Onsager's bound for Es⁺

In atomic units and in the continuum, 98 electrons around a fixed charge 99 have H = Σ (pᵢ²/2 − 99/rᵢ) + Σ 1/rᵢⱼ, with 4753 pairs. Bound the lowest energy E.

Final and intermediate bounds are rounded outwards (lower ones down, upper ones up), with their coefficients rounded in the safe direction. Gaps and percentages come from the printed numbers.

1. Bare shells. The repulsion is positive and can be dropped. The levels −9801/(2n²), with 2n² places each, fill as 2, 8, 18, 32, 38, so E ≥ −(9801/2)·(2 + 8/4 + 18/9 + 32/16 + 38/25) ≥ −46660.

2. Screened shells. Let v = δ/(e^(δr) − 1). Lowering the centrifugal 1/r² to v² + δv makes −99v solvable (Eckart), with levels −(99/n − nδ/2)²/2 for all ℓ < n. Once n²δ ≥ 198 a level counts as 0, which is higher. Their filled sum is at least
S = −(99 − δ/2)² − 4(99/2 − δ)² − 9(33 − 3δ/2)² − 16(99/4 − 2δ)² = −39204 + 2970δ − 177δ²/2, if δ ≥ 7.92, which unbinds n = 5 and leaves 38 of the 98 at zero energy.
A cloud with potential Q(1/r − v) turns p²/2 − 99/r into Q/99 of the screened operator plus 1 − Q/99 of the bare one, and each is filled separately.

3. Onsager's inequality. The kernel (1 − e^(−μr))/r < 1/r is positive definite, and completing its square about a potential u(r)/r with u(0) = 0 gives Σ 1/rᵢⱼ ≥ Σ u(rᵢ)/rᵢ − ½∫(u′² + u″²/μ²)dr − 49μ. For u = Q(1 − rv) the integral term is Q²(δ + δ³/(5μ²))(15 − π²)/36, and (15 − π²)/36 < 1/7. The best μ/δ is near (2Q²/1715)^(1/3). Here and below, the rows show the best Q from a scan of integers, and a few others.
Q = 49, μ = 1.4δ: E ≥ (49/99)S − (50/99)·46660 − (2401/7 + 2401/(35·1.4²) + 98·1.4/2)δ ≥ −42970 + 1023δ − 43.81δ², at least −37010 for δ = 12.
Q = 73, μ = 1.8δ: E ≥ (73/99)S − (26/99)·46660 − (5329/7 + 5329/(35·1.8²) + 98·1.8/2)δ ≥ −41170 + 1293δ − 65.26δ², at least −34770 for δ = 9.9.
Q = 98, μ = 2.2δ: E ≥ (98/99)S − (1/99)·46660 − (9604/7 + 9604/(35·2.2²) + 98·2.2/2)δ ≥ −39280 + 1403δ − 87.61δ², at least −33670 for δ = 8.0.
Q = 99, μ = 2.3δ: E ≥ S − (9801/7 + 9801/(35·2.3²) + 98·2.3/2)δ ≥ −39210 + 1404δ − 88.5δ², at least −33650 for δ = 8.0.

4. A trial state. For this bound, take the filling 1s² 2p⁶ 2s² 3d¹⁰ 3s² 3p⁶ 4f¹⁴ 4s² 4p⁶ 4d¹⁰ 5g¹⁸ 5s² 5p⁶ 5d¹⁰ 5f², which needn't be the atom's own. Average over determinants and drop exchange. By Newton's theorem each pair repels by at most ⟨1/r⟩ of its later member, so each subshell sees a point charge Z* and can be hydrogenic. Within a nodeless one there is a further factor 1 − C(4n, 2n)/16ⁿ, at most 5/8 for 1s, 0.73 for 2p, 0.78 for 3d, 0.81 for 4f and 0.83 for 5g. Some combination of hydrogenic 4f and 5f is orthogonal to the 4f already chosen, and serves as 5f with energy at most −Z*²/50; likewise for 2s, 3s, 3p, 4s, 4p, 4d, 5s, 5p and 5d.
1s²: Z* = 99 − 5/16 = 98.6875, energy −2·98.6875²/2 ≤ −9739
2p⁶: Z* = 99 − 2 − 2.5·0.73 = 95.175, energy −6·95.175²/8 ≤ −6793
2s²: Z* = 99 − 8 − 0.5 = 90.5, energy −2·90.5²/8 ≤ −2047
3d¹⁰: Z* = 99 − 10 − 4.5·0.78 = 85.49, energy −10·85.49²/18 ≤ −4060
3s²: Z* = 99 − 20 − 0.5 = 78.5, energy −2·78.5²/18 ≤ −684
3p⁶: Z* = 99 − 22 − 2.5 = 74.5, energy −6·74.5²/18 ≤ −1850
4f¹⁴: Z* = 99 − 28 − 6.5·0.81 = 65.735, energy −14·65.735²/32 ≤ −1890
4s²: Z* = 99 − 42 − 0.5 = 56.5, energy −2·56.5²/32 ≤ −199
4p⁶: Z* = 99 − 44 − 2.5 = 52.5, energy −6·52.5²/32 ≤ −516
4d¹⁰: Z* = 99 − 50 − 4.5 = 44.5, energy −10·44.5²/32 ≤ −618
5g¹⁸: Z* = 99 − 60 − 8.5·0.83 = 31.945, energy −18·31.945²/50 ≤ −367
5s²: Z* = 99 − 78 − 0.5 = 20.5, energy −2·20.5²/50 ≤ −16
5p⁶: Z* = 99 − 80 − 2.5 = 16.5, energy −6·16.5²/50 ≤ −32
5d¹⁰: Z* = 99 − 86 − 4.5 = 8.5, energy −10·8.5²/50 ≤ −14
5f²: Z* = 99 − 96 − 0.5 = 2.5, energy −2·2.5²/50 = −0.25
The sum is −28825.25, and rounding up, E ≤ −28820.

Result: −33650 ≤ E ≤ −28820. Relative to the trial state's total binding, 28820, the gaps are 61.9% (no repulsion) and 16.8% (Onsager). Screening with Q = 99 closes 72.9% of the first gap.

Uncertified slack: at Q = 99 and δ = 8.0 the true one-particle levels are 1s² −4513, 2s² −861, 2p⁶ −856, 3s² −221, 3p⁶ −215, 3d¹⁰ −205, 4s² −38, 4p⁶ −34, 4d¹⁰ −26, 4f¹⁴ −11, with 38 left near zero. They sum to about −20360, against S ≈ −21108, so step 2 loses 748. A numerical mean field with exchange gives −30545, which is 1725 below the trial bound. That leaves 2357 of the gap 4830 to Onsager's step and that estimate's own error.

Second case. Onsager's bound for Hs¹⁰⁺. 98 electrons around a fixed charge 108 have H = Σ (pᵢ²/2 − 108/rᵢ) + Σ 1/rᵢⱼ, with 4753 pairs.

1. Bare shells. The levels −5832/n², with 2n² places each, fill as 2, 8, 18, 32, 38, so E ≥ −5832·(2 + 8/4 + 18/9 + 32/16 + 38/25) ≥ −55530.

2. Screened shells. Their filled sum is at least
S = −(108 − δ/2)² − 4(54 − δ)² − 9(36 − 3δ/2)² − 16(27 − 2δ)² − 19(21.6 − 5δ/2)² = −55520.64 + 5292δ − 829δ²/4.

3. Onsager's inequality. The kernel (1 − e^(−μr))/r < 1/r is positive definite, and completing its square about a potential u(r)/r with u(0) = 0 gives Σ 1/rᵢⱼ ≥ Σ u(rᵢ)/rᵢ − ½∫(u′² + u″²/μ²)dr − 49μ. The best μ/δ is near (2Q²/1715)^(1/3).
Q = 49, μ = 1.4δ: E ≥ (49/108)S − (59/108)·55530 − (2401/7 + 2401/(35·1.4²) + 98·1.4/2)δ ≥ −55530 + 1954δ − 94.04δ², at least −45400 for δ = 10.
Q = 73, μ = 1.8δ: E ≥ (73/108)S − (35/108)·55530 − (5329/7 + 5329/(35·1.8²) + 98·1.8/2)δ ≥ −55530 + 2680δ − 140.1δ², at least −42720 for δ = 9.6.
Q = 98, μ = 2.2δ: E ≥ (49/54)S − (5/54)·55530 − (9604/7 + 9604/(35·2.2²) + 98·2.2/2)δ ≥ −55530 + 3265δ − 188.1δ², at least −41370 for δ = 8.7.
Q = 108, μ = 2.4δ: E ≥ S − (11664/7 + 11664/(35·2.4²) + 98·2.4/2)δ ≥ −55530 + 3450δ − 207.3δ², at least −41180 for δ = 8.3.

4. A trial state.
1s²: Z* = 108 − 5/16 = 107.6875, energy −2·107.6875²/2 ≤ −11596
2p⁶: Z* = 108 − 2 − 2.5·0.73 = 104.175, energy −6·104.175²/8 ≤ −8139
2s²: Z* = 108 − 8 − 0.5 = 99.5, energy −2·99.5²/8 ≤ −2475
3d¹⁰: Z* = 108 − 10 − 4.5·0.78 = 94.49, energy −10·94.49²/18 ≤ −4960
3s²: Z* = 108 − 20 − 0.5 = 87.5, energy −2·87.5²/18 ≤ −850
3p⁶: Z* = 108 − 22 − 2.5 = 83.5, energy −6·83.5²/18 ≤ −2324
4f¹⁴: Z* = 108 − 28 − 6.5·0.81 = 74.735, energy −14·74.735²/32 ≤ −2443
4s²: Z* = 108 − 42 − 0.5 = 65.5, energy −2·65.5²/32 ≤ −268
4p⁶: Z* = 108 − 44 − 2.5 = 61.5, energy −6·61.5²/32 ≤ −709
4d¹⁰: Z* = 108 − 50 − 4.5 = 53.5, energy −10·53.5²/32 ≤ −894
5g¹⁸: Z* = 108 − 60 − 8.5·0.83 = 40.945, energy −18·40.945²/50 ≤ −603
5s²: Z* = 108 − 78 − 0.5 = 29.5, energy −2·29.5²/50 ≤ −34
5p⁶: Z* = 108 − 80 − 2.5 = 25.5, energy −6·25.5²/50 ≤ −78
5d¹⁰: Z* = 108 − 86 − 4.5 = 17.5, energy −10·17.5²/50 ≤ −61
5f²: Z* = 108 − 96 − 0.5 = 11.5, energy −2·11.5²/50 ≤ −5.2
The sum is −35439.2, and rounding up, E ≤ −35430.

Result: −41180 ≤ E ≤ −35430. Relative to the trial state's total binding, 35430, the gaps are 56.7% (no repulsion) and 16.2% (Onsager). Screening with Q = 108 closes 71.4% of the first gap.

Uncertified slack: at Q = 108 and δ = 8.3 the true one-particle levels are 1s² −5392, 2s² −1044, 2p⁶ −1039, 3s² −277, 3p⁶ −272, 3d¹⁰ −261, 4s² −54, 4p⁶ −50, 4d¹⁰ −40, 4f¹⁴ −24, 5s² −0.36, with 36 left near zero. They sum to about −25047, against S ≈ −25874, so step 2 loses 827. A numerical mean field with exchange gives −37529, which is 2099 below the trial bound. That leaves 2824 of the gap 5750 to Onsager's step and that estimate's own error.